The monomer–dimer gas on the square lattice with axial second neighbours

The infinite square lattice with axial second neighbours has a site at each integer (r₁,r₂). Sites that differ by (1,0) or (0,1) share a bond of type 1, and those that differ by (2,0) share a bond of type 2. Dimers cover bonds, no two sharing a site, with activity 3z on type 1 and z on type 2, where z = 1. Bound the pressure p = lim (ln Z)/N per site.

Bounds are rounded outwards (lower ones down, upper ones up), and the gaps between them come from the printed numbers.

By Heilmann–Lieb the matching polynomial's roots are real, with squares x ≤ 4×13 = 52, as a path continues along bonds of total weight at most 13. So p is the mean of g(x) = ½ ln(1 + x), whose derivatives alternate in sign. By Godsil, ⟨xᵏ⟩ counts closed walks of length 2k on the tree of self-avoiding paths, each outward step weighted by its activity over z.

From any site, the paths of 1, 2, … steps weigh 14, 158, 1736, 18344, 190742, and the closed walks of 2, 4, … steps 14, 14² + 4×3×11 + 2×13 = 354, 14³ + 2×14×158 + 4×3×11² + 2×13² + 1736 = 10694, then 352234 and 12206904.
With one ring of 3 bonds per cell, of total weight 9, the mean first departs from that on the tree of all non-reversing paths at k = 3: 10748 − 6×9 = 10694.

For k = 0, 1, …, the moments mₖ = ⟨xᵏ⟩ begin 1, 14, 354, 10694, 352234, 12206904, 437366490, 16042024194. The means of (52 − x)xᵏ begin 38, 374, 7714, 203854, 6109264, 197392518.

A Gauss, Radau or Lobatto rule replaces the spectrum by a few weighted nodes with the same moments up to order K, fixing none, one or both ends of x's range as nodes. The others are the roots of a polynomial that is orthogonal under the weight which vanishes at those ends. The rule integrates a Hermite interpolant of g, whose remainder has one sign, so rules with a node at 0 give lower bounds and the others upper bounds.
K = 1: Lobatto gives (19/26) g(0) + (7/26) g(52), so p ≥ 0.534.
   Gauss gives g(14), so p ≤ 1.355.
K = 2: Radau gives (79/177) g(0) + (98/177) g(177/7), so p ≥ 0.904.
   Radau gives (722/801) g(187/19) + (79/801) g(52) ≈ 1.074 + 0.196, so p ≤ 1.270.
K = 3: Lobatto gives 0.3821 g(0) + 0.5779 g(3857/187) + 0.03999 g(52) ≈ 0 + 0.888 + 0.079, so p ≥ 0.967.
   Gauss, from the roots of 79x² − 2869x + 12200, gives 0.6570 g(4.918) + 0.34296 g(31.398) ≈ 0.5841 + 0.5964, so p ≤ 1.181.
K = 4: Radau, from the roots of 61x² − 2864x + 25823, gives 0.2835 g(0) + 0.4830 g(12.17) + 0.2335 g(34.78) ≈ 0 + 0.6226 + 0.4177, so p ≥ 1.040.
   Radau, from the roots of 19157x² − 607677x + 2091950, gives 0.59462 g(3.9293) + 0.3890 g(27.79) + 0.01642 g(52) ≈ 0.4743 + 0.6535 + 0.0326, so p ≤ 1.161.
K = 5: Lobatto, from the roots of 119540x² − 5088107x + 39788637, gives 0.25672 g(0) + 0.46065 g(10.32) + 0.27595 g(32.24) + 0.0066832 g(52) ≈ 0 + 0.559 + 0.483 + 0.013, so p ≥ 1.055.
   Gauss, from the roots of 146420x³ − 8425287x² + 118301337x − 239482600, gives 0.46964 g(2.4257) + 0.360246 g(18.3284) + 0.17011 g(36.79) ≈ 0.2891 + 0.5334 + 0.3089, so p ≤ 1.132.

Gaps are relative to the last row's midpoint, p ≈ 1.10, and K = 9 is skipped.
K | p ≥ | p ≤ | gap/p
6 | 1.077 | 1.125 | 4.4%
7 | 1.082 | 1.114 | 2.9%
8 | 1.091 | 1.111 | 1.8%
10 | 1.0962 | 1.1051 | 0.81%
These rules and 10 exact moments took 0.4 s. The Mayer series begins 7 − 177/2 + 5347/3 − 176117/4 ≈ −42328, with growing terms. At K = 8, knowing only x ≤ 104 gives p ≤ 1.113, and having no ceiling p ≤ 1.114, which multiply the gap by 1.1 and 1.2.

The covered share of the sites is ρ = ⟨zx/(1 + zx)⟩. Its derivatives in x alternate too, and the rules without the top node are Padé approximants. These are the first few.
ρ ≤ 14z/(1 + 14z) ≤ 0.9334
ρ ≥ 98z/(7 + 177z) ≥ 0.5326
ρ ≤ (1106z + 12200z²)/(79 + 2869z + 12200z²) ≤ 0.8784
ρ ≥ (854z + 18502z²)/(61 + 2864z + 25823z²) ≥ 0.6732
K = 10 gives 0.768 ≤ ρ ≤ 0.799. The Bethe approximation, which ignores rings, gives p ≈ 1.1009, and that is not excluded by the bounds.